Two bosons in a lattice of five wells, in one dimension

Two bosons (ħ = m = 1) move in the continuum between hard walls at x = ±10, in the potential v(x) = −0.5 cos(πx/2). They have the Rydberg-dressed repulsion w(r) = 2/[1 + (r/2)⁶]. E is the lowest level, and E′ the second level.

Bounds, including those on one-particle levels, are rounded outwards (lower ones down, upper ones up). Gaps come from the printed numbers.

The lowest one-particle levels are:
orbital | free wavenumber | energy to first order in v | certified at least
1 | (1/20)π | 0.012 + 0 | −0.086
2 | (1/10)π | 0.049 + 0 | −0.060
3 | (3/20)π | 0.111 + 0 | −0.022
4 | (1/5)π | 0.197 + 0 | 0.017
5 | (1/4)π | 0.308 − 0.250 | 0.035
Dropping w gives E ≥ −2 × 0.086 = −0.172.

A preliminary trial state gives E ≤ −0.13. Bazley's inequality w ≥ P[P(w + c)⁻¹P]⁻¹P − c holds for any projection P and shift c > 0. If P keeps the orbital products with energy under the cutoff −0.13 + c, all others stay at or above −0.13, and a finite matrix gives the bound. For the orbitals (1,1) alone, ⟨w⟩ ≈ 0.612 would become 1/20.85 − 0.02 ≈ 0.028 at c = 0.02. The cutoff −0.11 keeps (1,1), (1,2) and (2,2), where 1/(w + 0.02) ≈ [[20.851, 0, −12.998], [0, 15.019, 0], [−12.998, 0, 28.020]]. From unrounded entries and orbital energies, H becomes [[−0.124, 0, 0.031], [0, −0.099, 0], [0.031, 0, −0.089]], which gives −0.143. The best trial state's main configurations in the first eight orbitals have these uncertified weights.
orbitals | energy | in that matrix's lowest state | in the best trial state
(1,1) | −2 × 0.086 = −0.172 | 0.7432 | 0.4203
(2,2) | −2 × 0.060 = −0.120 | 0.2568 | 0.3770
(1,3) | −0.086 − 0.022 = −0.108 | left out | 0.1970
(2,4) | −0.060 + 0.017 = −0.043 | left out | 0.0020
(3,3) | −2 × 0.022 = −0.044 | left out | 0.0017
(3,5) | −0.022 + 0.035 = 0.013 | left out | 0.0004
(5,5) | 2 × 0.035 = 0.070 | left out | 0.0004
all others | – | under 0.0005 | 0.0012

Rayleigh–Ritz gives upper bounds, and gaps are relative to w's effect, 0.0388.
c | cutoff | states | lower | upper | gap | time
0.02 | −0.11 | 3 | −0.15 | 0.07 | 567% | 60 ms
0.15 | 0.02 | 12 | −0.1352 | −0.1314 | 9.8% | 80 ms
1 | 0.87 | 29 | −0.13335 | −0.13284 | 1.3% | 90 ms
3 | 2.87 | 91 | −0.133193 | −0.133140 | 0.14% | 0.11 s
10 | 9.87 | 311 | −0.1331830 | −0.1331817 | 0.0034% | 0.23 s
At the fixed cutoff 2.87, c = 0.15 gives −0.133431, c = 1.5 gives −0.133230, c = 3 gives −0.133193 and c = 3.3 gives only the omitted states' 2.87 − 3.3 = −0.43. Altogether −0.1331830 ≤ E ≤ −0.1331817.

The same method encloses the other states.
state | bound without w | main orbitals and weight | lower | upper | minus E
second level | −0.146 | (1,4), 43% | −0.0854945 | −0.0854928 | [0.0476872, 0.0476902]
third level | −0.120 | (3,3), 44% | −0.0558785 | −0.0558768 | [0.0773032, 0.0773062]

Other repulsions give:
w | E | E′ − E
0.2/[1 + (r/2)⁶] | [−0.14699, −0.14698] | [0.03787, 0.03789]
0.5/[1 + (r/2)⁶] | [−0.14044, −0.14043] | [0.04274, 0.04276]
1/[1 + (r/2)⁶] | [−0.13658, −0.13657] | [0.04564, 0.04566]
3/[1 + (r/2)⁶] | [−0.13134, −0.13133] | [0.04849, 0.04851]